The electron repulsion of AsSe from density matrices under an energy cap

AsSe has a bond of 2.16 Å, with z pointing from As to Se. Ĥ is the Coulomb Hamiltonian of 11 electrons (56 more are frozen) in 8 orbitals: 13σ² 14σ² 15σ² 7π⁴ 8π¹ of Hartree–Fock (ROHF) in cc-pVTZ, and the 2 virtual combinations closest to the STO-3G space. Its rounded integrals define a finite-basis problem, not the continuum one. Energies are in mEh, with totals counted from E(ROHF) = −4634.133 Eh. The spin-averaged Fock levels are 13σ −931 (67% on Se), 14σ −681 (62% on As), 15σ −420, 7π −388/−375, 8π −144/27 and 16σ 275 (54% on As). Percentages are uncertified weights of orbitals on atoms and, below, of vectors in excitations i → a of the ROHF determinant (only the largest are listed).

ψ is the lowest of 252 ²B₁ states (in C₂v), and A is the electron repulsion, Σ1/r_ij over pairs of the 11 active electrons (in Eh). Operators are projected on these states. Enclose ⟨A⟩ in ψ by semidefinite programs over the 352 elements of the spin-averaged one- and two-electron density matrices, given the electron number N, the spin S and an upper bound U on the energy. Only the mean of S² is imposed, which is weaker than working in the state of largest S_z. Bounds are rounded outwards. Widths are taken from the printed bounds; other table entries, intermediate steps and diagnostics use unrounded values.

On the ²B₁ states, verified factorizations give A₋ = 15.36 ≤ A ≤ A₊ = 18.71. Every state has ⟨O†O⟩ ≥ 0 for O ~ aa (D), a†a† (Q) and a†a (G), and ⟨O†O + OO†⟩ ≥ 0 for aaa (T1) and a†aa (T2). For O ~ a†a that keep its spin and spatial symmetry, the eigenstate ψ also obeys 8 Brillouin equations ⟨[Ĥ, O]⟩ = 0 (B) and, being the lowest, stability, ⟨[O†, [Ĥ, O]]⟩ ≥ 0 (St). So ⟨A⟩ lies between the extremes of A over all density matrices that pass these tests and have ⟨Ĥ⟩ ≤ U; no gap is needed. With U = −58.71, from full CI, verified dual solutions give these intervals, whose widths are in units of 0.0991, the distance from ROHF's 16.5799 to the uncertified true 16.4808:
conditions | largest block | seconds | energy ≥ | ⟨A⟩ | width
D and occupations ≤ 2 | 16 | 0.39 | −4807 | [10.27, 17.30] | 71
DQ | 16 | 0.54 | −287 | [15.51, 16.92] | 14
DQG | 24 | 1.2 | −67.4 | [16.36, 16.58] | 2.2
DQG + B | 24 | 1.0 | −67.4 | [16.42, 16.53] | 1.1
DQG + T1 + T2 | 160 | 25 | −60.6 | [16.429, 16.528] | 1.0
DQG + T1 + T2 + B | 160 | 25 | −60.6 | [16.458, 16.499] | 0.41

B removes 50% of the DQG width. It cannot raise the energy bound, since the relaxed set is closed under orbital rotations. T1 and T2 take the distance from that bound to U from 8.69 to 1.89, for which a square-root law predicts a width of 0.22×√(1.89/8.69) ≈ 0.10; it is 0.099. Keeping occupations between 0 and 2, DQG + B gives [16.41, 16.55] without D, [16.23, 16.66] without Q and [15.68, 16.69] without G.

On states of this N and S, with the squares O†O sorted by O's spin, the DQG certificates read, with rounded multipliers, A − 16.36 ⪰ 0.00552(U − Ĥ) + squares, whose mean in ψ includes 47% from singlet G, 29% from triplet G and 18% from singlet Q; and 16.58 − A ⪰ 0.00704(U − Ĥ) + squares, whose mean in ψ includes 40% from triplet G, 33% from singlet G and 13% from singlet Q. DQG's extreme one-electron density matrices (uncertified) differ most in:
element | at the minimum | in ψ | at the maximum
14σ–16σ | −0.096 | 0.017 | 0.115
7π–8π | 0.101 | 0.047 | −0.010
8π (one orbital) | 1.041 | 1.027 | 0.938
15σ–16σ | 0.014 | 0.047 | 0.086
The minimum has |⟨[Ĥ, O]⟩| = 160 for the rotation of 14σ into 16σ, and a violated doublet T2 condition, led by a†(8π) a(7π) a(8π). The maximum has |⟨[Ĥ, O]⟩| = 150 for the rotation of 14σ into 16σ, and a violated doublet T2 condition, led by a†(16σ) a(8π) a(8π).

Looser caps give these intervals, beside the extremes over genuine states under the same cap:
cap U | all ²B₁ states (uncertified) | DQG | DQG + B | DQG + B + St
none | – | [15.27, 18.86] | [15.68, 18.39] | [15.76, 17.44]
0 (ROHF) | [16.24, 16.78] | [16.20, 16.88] | [16.33, 16.75] | [16.33, 16.75]
−54.4 (CISD) | [16.41, 16.56] | [16.34, 16.61] | [16.41, 16.56] | [16.41, 16.56]
−58.71 (full CI) | [16.4784, 16.4831] | [16.36, 16.58] | [16.42, 16.53] | [16.42, 16.53]

Under the ROHF cap, DQG + B gives a narrower interval than perfect knowledge of which density matrices belong to states would. With no cap, B and St leave 47% of DQG's interval, and B alone 75%. The ROHF value, 16.5799, is first excluded by DQG + B, and DQG + T1 + T2 + B proves that correlation in this space lowers ⟨A⟩ by 0.080 to 0.122 Eh.